Anderson's cluster bound for the Ising model in a tilted field on the infinite pyrochlore lattice

Each site is bonded to its six nearest neighbours. With Pauli matrices, H = Σ J ZᵢZⱼ − Σ h Xᵢ − Σ b Zᵢ. Enclose the ground-state energy per site, e₀, for
  (a) J = −1; h = 4; b = 2
  (b) J = −1; h = 2; b = 1
  (c) J = −1; h = 2; b = 2
  (d) J = −1; h = 6; b = 1

Bounds are rounded outwards (lower ones down, upper ones up). Percentages come from the rounded numbers as printed.

(a) The lattice contains a tetrahedron, with bonds 1–2, 1–3, 1–4, 2–3, 2–4, 3–4. Let K be the same model on this cluster, with J = −1; h = 2; b = 1. Its couplings total ΣJ = −6, Σh = 8, Σb = 4, which is what H has for 2 sites, counting half of each bond at a site. The lattice's symmetries reach every site and every bond, so all copies of K add up to a multiple of H. Hence e₀ is at least K's lowest level divided by that number of sites.

No off-diagonal element is positive, so by Perron–Frobenius some ground state is nonnegative and has every symmetry. Up to the site permutations (1 2 3 4) and (1 2), the amplitudes (with their weights) are ψ₁ on ↑↑↑↑ (1), ψ₂ on ↓↑↑↑ (4), ψ₃ on ↓↓↑↑ (6), ψ₄ on ↓↓↓↑ (4), ψ₅ on ↓↓↓↓ (1). The weight w counts the configurations that share an amplitude. K is symmetric for the squared norm Σ wψ², and ⟨K⟩ = Σ wψ(Kψ)/Σ wψ². On the amplitudes, K acts as
  (Kψ)₁ = −10ψ₁ − 8ψ₂
  (Kψ)₂ = −2ψ₁ − 2ψ₂ − 6ψ₃
  (Kψ)₃ = −4ψ₂ + 2ψ₃ − 4ψ₄
  (Kψ)₄ = −6ψ₃ + 2ψ₄ − 2ψ₅
  (Kψ)₅ = −8ψ₄ − 2ψ₅
For any positive ψ, the lowest level is a weighted average of the entry-by-entry ratios Kψ/ψ, as the overlap of ψ with that nonnegative ground state shows. So the least ratio is a lower bound (Barta). ψ = (24, 6, 2, 1, 1) gives Kψ = (−288, −72, −24, −12, −10), so e₀ ≥ (−12)/2 = −6.

For an upper bound, give every site the unnormalized amplitudes (4, 1) on ↑, ↓, with ⟨Z⟩ = 15/17 and ⟨X⟩ = 8/17. With 3 bonds per site, e₀ ≤ −3·(15/17)·(15/17) − 4·(8/17) − 2·(15/17) = −1729/289 ≤ −5.9826.

Hence −6 ≤ e₀ ≤ −5.9826, a gap of 0.29% of the trial energy's depth below the spectrum's mean (at 0).

(b) The lattice contains a tetrahedron, with bonds 1–2, 1–3, 1–4, 2–3, 2–4, 3–4. Let K be the same model on this cluster, with J = −2; h = 2; b = 1. Its couplings total ΣJ = −12, Σh = 8, Σb = 4, which is what H has for 4 sites.

Now
  (Kψ)₁ = −16ψ₁ − 8ψ₂
  (Kψ)₂ = −2ψ₁ − 2ψ₂ − 6ψ₃
  (Kψ)₃ = −4ψ₂ + 4ψ₃ − 4ψ₄
  (Kψ)₄ = −6ψ₃ + 2ψ₄ − 2ψ₅
  (Kψ)₅ = −8ψ₄ − 8ψ₅
ψ = (62, 9, 2, 1, 1) gives Kψ = (−1064, −154, −32, −12, −16), so e₀ ≥ (−532/31)/4 = −133/31 ≥ −4.2904.

For an upper bound, give every site the unnormalized amplitudes (7, 1) on ↑, ↓, with ⟨Z⟩ = 24/25 and ⟨X⟩ = 7/25. With 3 bonds per site, e₀ ≤ −3·(24/25)·(24/25) − 2·(7/25) − 24/25 = −4.2848.

Hence −4.2904 ≤ e₀ ≤ −4.2848, a gap of 0.13% of the trial energy's depth below the spectrum's mean (at 0).

(c) The lattice contains a tetrahedron, with bonds 1–2, 1–3, 1–4, 2–3, 2–4, 3–4. Let K be the same model on this cluster, with J = −1; h = 1; b = 1. Its couplings total ΣJ = −6, Σh = 4, Σb = 4, which is what H has for 2 sites.

Now
  (Kψ)₁ = −10ψ₁ − 4ψ₂
  (Kψ)₂ = −ψ₁ − 2ψ₂ − 3ψ₃
  (Kψ)₃ = −2ψ₂ + 2ψ₃ − 2ψ₄
  (Kψ)₄ = −3ψ₃ + 2ψ₄ − ψ₅
  (Kψ)₅ = −4ψ₄ − 2ψ₅
ψ = (87, 11, 2, 1, 1) gives Kψ = (−914, −115, −20, −5, −6), so e₀ ≥ (−914/87)/2 = −457/87 ≥ −5.2529.

For an upper bound, give every site the unnormalized amplitudes (8, 1) on ↑, ↓, with ⟨Z⟩ = 63/65 and ⟨X⟩ = 16/65. With 3 bonds per site, e₀ ≤ −3·(63/65)·(63/65) − 2·(16/65) − 2·(63/65) ≤ −5.2489.

Hence −5.2529 ≤ e₀ ≤ −5.2489, a gap of 0.076% of the trial energy's depth below the spectrum's mean (at 0).

(d) The lattice contains a tetrahedron, with bonds 1–2, 1–3, 1–4, 2–3, 2–4, 3–4. Let K be the same model on this cluster, with J = −2; h = 6; b = 1. Its couplings total ΣJ = −12, Σh = 24, Σb = 4, which is what H has for 4 sites.

Now
  (Kψ)₁ = −16ψ₁ − 24ψ₂
  (Kψ)₂ = −6ψ₁ − 2ψ₂ − 18ψ₃
  (Kψ)₃ = −12ψ₂ + 4ψ₃ − 12ψ₄
  (Kψ)₄ = −18ψ₃ + 2ψ₄ − 6ψ₅
  (Kψ)₅ = −24ψ₄ − 8ψ₅
ψ = (98, 43, 26, 23, 30) gives Kψ = (−2600, −1142, −688, −602, −792), so e₀ ≥ (−1142/43)/4 = −571/86 ≥ −6.6396.

For an upper bound, give every site the unnormalized amplitudes (2, 1) on ↑, ↓, with ⟨Z⟩ = 3/5 and ⟨X⟩ = 4/5. With 3 bonds per site, e₀ ≤ −3·(3/5)·(3/5) − 6·(4/5) − 3/5 = −6.48.

Hence −6.6396 ≤ e₀ ≤ −6.48, a gap of 2.5% of the trial energy's depth below the spectrum's mean (at 0).